Bounding H² instead of H: eight Majorana fermions with five couplings

The γᵢ are Hermitian, with γᵢγⱼ + γⱼγᵢ = 2δᵢⱼ, and act on 16 states, of both fermion parities. A string is a Hermitian product such as iγ₁γ₂, and squares to 1. Enclose the lowest eigenvalue E₀ of
  (a) H = 3iγ₂γ₅ − 2iγ₅γ₆ − γ₁γ₂γ₃γ₇ + 3γ₁γ₂γ₆γ₈ − γ₂γ₄γ₅γ₇
  (b) H = −iγ₂γ₅ + iγ₅γ₆ − 2γ₁γ₂γ₃γ₇ − 2γ₁γ₂γ₆γ₈ − γ₂γ₄γ₅γ₇

Bounds are rounded outwards (lower ones down, upper ones up). Percentages come from the rounded numbers as printed.

(a) A sum Σ aP of mutually anticommuting strings squares to Σ a², so it is at least −√(Σ a²). Splitting the terms into such groups,
  3iγ₂γ₅ − 2iγ₅γ₆ + 3γ₁γ₂γ₆γ₈ ≥ −√(9 + 4 + 9) = −√22
  −γ₁γ₂γ₃γ₇ − γ₂γ₄γ₅γ₇ ≥ −2 (term by term)
and E₀ ≥ −2 − √22 ≥ −6.6905.

In H², only commuting pairs leave cross terms:
  2(3iγ₂γ₅)(−γ₂γ₄γ₅γ₇) = −6iγ₄γ₇
  2(−2iγ₅γ₆)(−γ₁γ₂γ₃γ₇) = 4iγ₁γ₂γ₃γ₅γ₆γ₇
  2(−γ₁γ₂γ₃γ₇)(3γ₁γ₂γ₆γ₈) = −6γ₃γ₆γ₇γ₈
  2(−γ₁γ₂γ₃γ₇)(−γ₂γ₄γ₅γ₇) = 2γ₁γ₃γ₄γ₅
So H² = 24 − 6iγ₄γ₇ + 4iγ₁γ₂γ₃γ₅γ₆γ₇ − 6γ₃γ₆γ₇γ₈ + 2γ₁γ₃γ₄γ₅.

Grouping again,
  2γ₁γ₃γ₄γ₅ − 6iγ₄γ₇ + 4iγ₁γ₂γ₃γ₅γ₆γ₇ − 6γ₃γ₆γ₇γ₈ ≤ √(4 + 36 + 16 + 36) = 2√23
Thus H² ≤ 24 + 2√23 and E₀ ≥ −5.7959.

For an upper bound, start from the uniform mixture with γ₁γ₂γ₃γ₇ = 1, γ₁γ₂γ₆γ₈ = −1. With c = cos θ and s = sin θ, U = exp(iθG/2) has U†PU = cP + i·sPG if P anticommutes with G. Apply U in turn for
  G = γ₁γ₅γ₆γ₈, c₁ = 4/5, s₁ = −3/5
  G = γ₁γ₂γ₅γ₈, c₂ = 4/5, s₂ = −3/5
Only products of the fixed strings have nonzero means in the starting state, so ⟨iγ₂γ₅⟩ = s₁ = −3/5, ⟨iγ₅γ₆⟩ = −c₁s₂ = 12/25, ⟨γ₁γ₂γ₃γ₇⟩ = c₁ = 4/5, ⟨γ₁γ₂γ₆γ₈⟩ = −c₁c₂ = −16/25, ⟨γ₂γ₄γ₅γ₇⟩ = 0. This gives ⟨H⟩ = 3·(−3/5) − 2·(12/25) − 4/5 + 3·(−16/25) = −5.48.

Hence −5.7959 ≤ E₀ ≤ −5.48, a gap of 5.8% of the trial energy's depth below the spectrum's mean (at 0). Numerically (uncertified) E₀ ≈ −5.7958, so the upper bound has over 99% of the slack.

(b) Grouping the terms,
  −iγ₂γ₅ − 2γ₁γ₂γ₃γ₇ ≥ −√(1 + 4) = −√5
  iγ₅γ₆ − γ₂γ₄γ₅γ₇ − 2γ₁γ₂γ₆γ₈ ≥ −√(1 + 1 + 4) = −√6
and E₀ ≥ −√5 − √6 ≥ −4.6856.

The cross terms are
  2(−iγ₂γ₅)(−γ₂γ₄γ₅γ₇) = 2iγ₄γ₇
  2(iγ₅γ₆)(−2γ₁γ₂γ₃γ₇) = −4iγ₁γ₂γ₃γ₅γ₆γ₇
  2(−2γ₁γ₂γ₃γ₇)(−2γ₁γ₂γ₆γ₈) = 8γ₃γ₆γ₇γ₈
  2(−2γ₁γ₂γ₃γ₇)(−γ₂γ₄γ₅γ₇) = 4γ₁γ₃γ₄γ₅
So H² = 11 + 2iγ₄γ₇ − 4iγ₁γ₂γ₃γ₅γ₆γ₇ + 8γ₃γ₆γ₇γ₈ + 4γ₁γ₃γ₄γ₅.

Grouping again,
  4γ₁γ₃γ₄γ₅ + 2iγ₄γ₇ − 4iγ₁γ₂γ₃γ₅γ₆γ₇ + 8γ₃γ₆γ₇γ₈ ≤ √(16 + 4 + 16 + 64) = 10
Thus H² ≤ 21 and E₀ ≥ −√21 ≥ −4.5826.

For an upper bound, start from the uniform mixture with iγ₅γ₆ = −1, γ₁γ₂γ₃γ₇ = 1. Apply U in turn for
  G = γ₁γ₂γ₅γ₈, c₁ = 3/5, s₁ = 4/5
  G = γ₂γ₄γ₆γ₇, c₂ = 21/29, s₂ = −20/29
  G = γ₁γ₃γ₅γ₇, c₃ = 40/41, s₃ = 9/41
Then ⟨iγ₂γ₅⟩ = s₃ = 9/41, ⟨iγ₅γ₆⟩ = −c₁c₂c₃ = −504/1189, ⟨γ₁γ₂γ₃γ₇⟩ = c₃ = 40/41, ⟨γ₁γ₂γ₆γ₈⟩ = s₁c₃ = 32/41, ⟨γ₂γ₄γ₅γ₇⟩ = −c₁s₂ = 12/29. This gives ⟨H⟩ = −9/41 − 504/1189 − 2·(40/41) − 2·(32/41) − 12/29 = −5433/1189 ≤ −4.5693.

Hence −4.5826 ≤ E₀ ≤ −4.5693, a gap of 0.29% of the trial energy's depth below the spectrum's mean (at 0). Numerically E₀ ≈ −4.58258, so the upper bound has all of the slack, but for rounding.